Ground-state phase diagram of the Ising model on the hcp lattice

The infinite hcp lattice consists of the integer points (x, y, z) with x − y ≡ 0 mod 3 for even z and x − y ≡ 1 mod 3 for odd z, with metric R² = x² + xy + y² + 2z². Each site has a spin σ = ±1, and H = Σ J σᵢσⱼ + Σ Y σᵢσⱼσₖσₗ, counting each pair once, with couplings labelled by symmetry class. Y acts on every image of the tetrahedron (0,0,0), (1,1,0), (1,0,1), (0,2,1) (6 per site).

class | R² | example | pairs per site
1 | 3 | (0,0,0) to (1,1,0), Δz = 0 | 3
1′ | 3 | (0,0,0) to (1,0,1), Δz = ±1 | 3
2 | 6 | (0,0,0) to (0,2,1) | 3

Bound the ground-state energy per site, E₀, for all real J₁, J₁′, J₂ and Y.

With spatial averages C = ⟨σᵢσⱼ⟩ and U = ⟨σᵢσⱼσₖσₗ⟩, the energy per site is E = 3J₁C₁ + 3J₁′C₁′ + 3J₂C₂ + 6YU. An inequality that holds in every state of a small cluster can be averaged over all the cluster's symmetry images. That makes it a linear constraint on these moments in any configuration, periodic or not. Below, a, b, c, … are the values on a cluster's sites, in order, and brackets give the classes of their pairs.

On the equilateral triangle a (0,0,0), b (1,1,0), c (−1,2,0) [all pairs in class 1], ⟨(a+b+c)²⟩ = 3 + 6C₁ ≥ 1, as the sum is odd, so L₁ = 1 + 3C₁ ≥ 0.
On the tetrahedron a (0,0,0), b (1,1,0), c (1,0,1), d (0,2,1), add these lines, whose means follow the arrows:
  −bc → −C₁′
  ad → C₂
  −abcd → −U
Over 2⁴ states the least sum is −1, so L₂ = 1 − C₁′ + C₂ − U ≥ 0.
On the sites of L₂, add:
  bc → C₁′
  −ad → −C₂
  −abcd → −U
Over 2⁴ states the least sum is −1, so L₃ = 1 + C₁′ − C₂ − U ≥ 0.
On the tetrahedron a (0,0,0), b (1,1,0), c (1,0,1), d (0,2,1) [ab, cd in class 1; ac, bc, bd in 1′; ad in 2; abcd in U], ⟨(1−a)(1+b)(1+c)(1−d) + (1+a)(1−b)(1−c)(1+d)⟩ = 2 − 4C₁ − 2C₁′ + 2C₂ + 2U, so L₄ = 1 − 2C₁ − C₁′ + C₂ + U ≥ 0.
On the sites of L₄, ⟨(1−a)(1+b)(1−c)(1+d) + (1+a)(1−b)(1+c)(1−d)⟩ = 2 − 4C₁ + 2C₁′ − 2C₂ + 2U, so L₅ = 1 − 2C₁ + C₁′ − C₂ + U ≥ 0.
On the sites of L₄, ⟨(1−a)(1−b)(1+c)(1+d) + (1+a)(1+b)(1−c)(1−d)⟩ = 2 + 4C₁ − 6C₁′ − 2C₂ + 2U, so L₆ = 1 + 2C₁ − 3C₁′ − C₂ + U ≥ 0.
On the sites of L₄, ⟨(1−a)(1−b)(1−c)(1−d) + (1+a)(1+b)(1+c)(1+d)⟩ = 2 + 4C₁ + 6C₁′ + 2C₂ + 2U, so L₇ = 1 + 2C₁ + 3C₁′ + C₂ + U ≥ 0.
On a (0,0,0), b (1,1,0), c (−1,2,0), d (1,0,1), e (0,2,1), add:
  ac → C₁
  −(abde + bcde) → −2U
Over 2⁵ states the least sum is −1, so L₈ = 1 + C₁ − 2U ≥ 0.
On the sites of L₈, add:
  2ac + ab + bc → 4C₁
  −(ad + ce) → −2C₁′
  −(ae + cd) → −2C₂
  −(abde + bcde) → −2U
Over 2⁵ states the least sum is −2, so L₉ = 1 + 2C₁ − C₁′ − C₂ − U ≥ 0.
On the sites of L₈, add:
  2ac + ab + bc → 4C₁
  ad + ce → 2C₁′
  ae + cd → 2C₂
  −(abde + bcde) → −2U
Over 2⁵ states the least sum is −2, so L₁₀ = 1 + 2C₁ + C₁′ + C₂ − U ≥ 0.
On the regular octahedron a (0,0,0), b (1,1,0), c (−1,2,0), d (1,0,1), e (−1,1,1), f (0,2,1), add:
  abde + abdf + acde + acef + bcdf + bcef → 6U
Over 2⁶ states the least sum is −2, so L₁₁ = 1 + 3U ≥ 0.

These enclose a polytope with 8 vertices. As E is linear, its least value at a vertex bounds E₀ from below.

vertex | k with Lₖ = 0 | C₁ | C₁′ | C₂ | U | E
I | 2, 3, 4, 5, 6, 8, 9 | 1 | 1 | 1 | 1 | 3J₁ + 3J₁′ + 3J₂ + 6Y
II | 2, 3, 4, 5, 7, 8, 10 | 1 | −1 | −1 | 1 | 3J₁ − 3J₁′ − 3J₂ + 6Y
III | 1, 2, 4, 6, 7, 10, 11 | −1/3 | 1/3 | −1 | −1/3 | J₁′ − J₁ − 3J₂ − 2Y
IV | 1, 3, 5, 6, 7, 9, 11 | −1/3 | −1/3 | 1 | −1/3 | 3J₂ − J₁ − J₁′ − 2Y
V | 4, 5, 6, 11 | 1/3 | 1/3 | 1/3 | −1/3 | J₁ + J₁′ + J₂ − 2Y
VI | 4, 5, 7, 11 | 1/3 | −1/3 | −1/3 | −1/3 | J₁ − J₁′ − J₂ − 2Y
VII | 1, 2, 6, 8, 9, 10 | −1/3 | 1/3 | −1/3 | 1/3 | J₁′ + 2Y − J₁ − J₂
VIII | 1, 3, 7, 8, 9, 10 | −1/3 | −1/3 | 1/3 | 1/3 | J₂ + 2Y − J₁ − J₁′

Periodic structures realize these:
I: σ = +1 everywhere.
II: σ = −1 only where z ≡ 0 mod 2 (2-site cell).
III: σ = −1 only where x + y + z ≡ 0 mod 2 (4-site cell).
IV: σ = −1 only where x + y ≡ 0 mod 2 (4-site cell, B19 order).
V: σ = −1 only where 2x + 3z ≡ 1 mod 6 (6-site cell).
VI: σ = +1 only where 2x + 3z ≡ 1, 3 mod 6 (6-site cell).
VII: σ = −1 only where y ≡ 0, 1 mod 4 (8-site cell).
VIII: σ = −1 only where y + 2z ≡ 0, 1 mod 4 (8-site cell).

As all 8 are realized, the bound is always exact. A realized vertex is a ground state wherever no adjacent vertex (in brackets) is lower, for example:
VI: J₁ + 4Y ≥ J₁′ + J₂ (II), J₁′ ≥ J₁ + J₂ (III), 2J₂ ≥ J₁ (IV), J₁′ + J₂ ≥ 0 (V).
VII: 2J₁ + J₁′ + 2J₂ + 2Y ≥ 0 (I), 2J₁ + 2Y ≥ 2J₁′ + J₂ (II), J₂ + 2Y ≤ 0 (III), 2J₂ ≥ J₁′ + 2Y (IV), J₂ ≥ J₁′ (VIII).
VIII: 2J₁ + 2J₁′ + J₂ + 2Y ≥ 0 (I), 2J₁ + 2Y ≥ J₁′ + 2J₂ (II), J₁′ ≥ 2J₂ + 2Y (III), J₂ ≥ 2Y (IV), J₁′ ≥ J₂ (VII).

The last table starts from the box in which each moment has its own range, and admits the Lₖ by cluster size. It counts the region's vertices and those that a structure realizes. The searches whose results were kept took 0.2 s, with candidate clusters and inequalities already listed.

inequalities | vertices | realized | relative volume
none | 16 | 2 | 27.0
up to 3 sites | 16 | 2 | 18.0
up to 4 sites | 7 | 4 | 1.39
up to 5 sites | 7 | 6 | 1.06
up to 6 sites | 8 | 8 | 1.00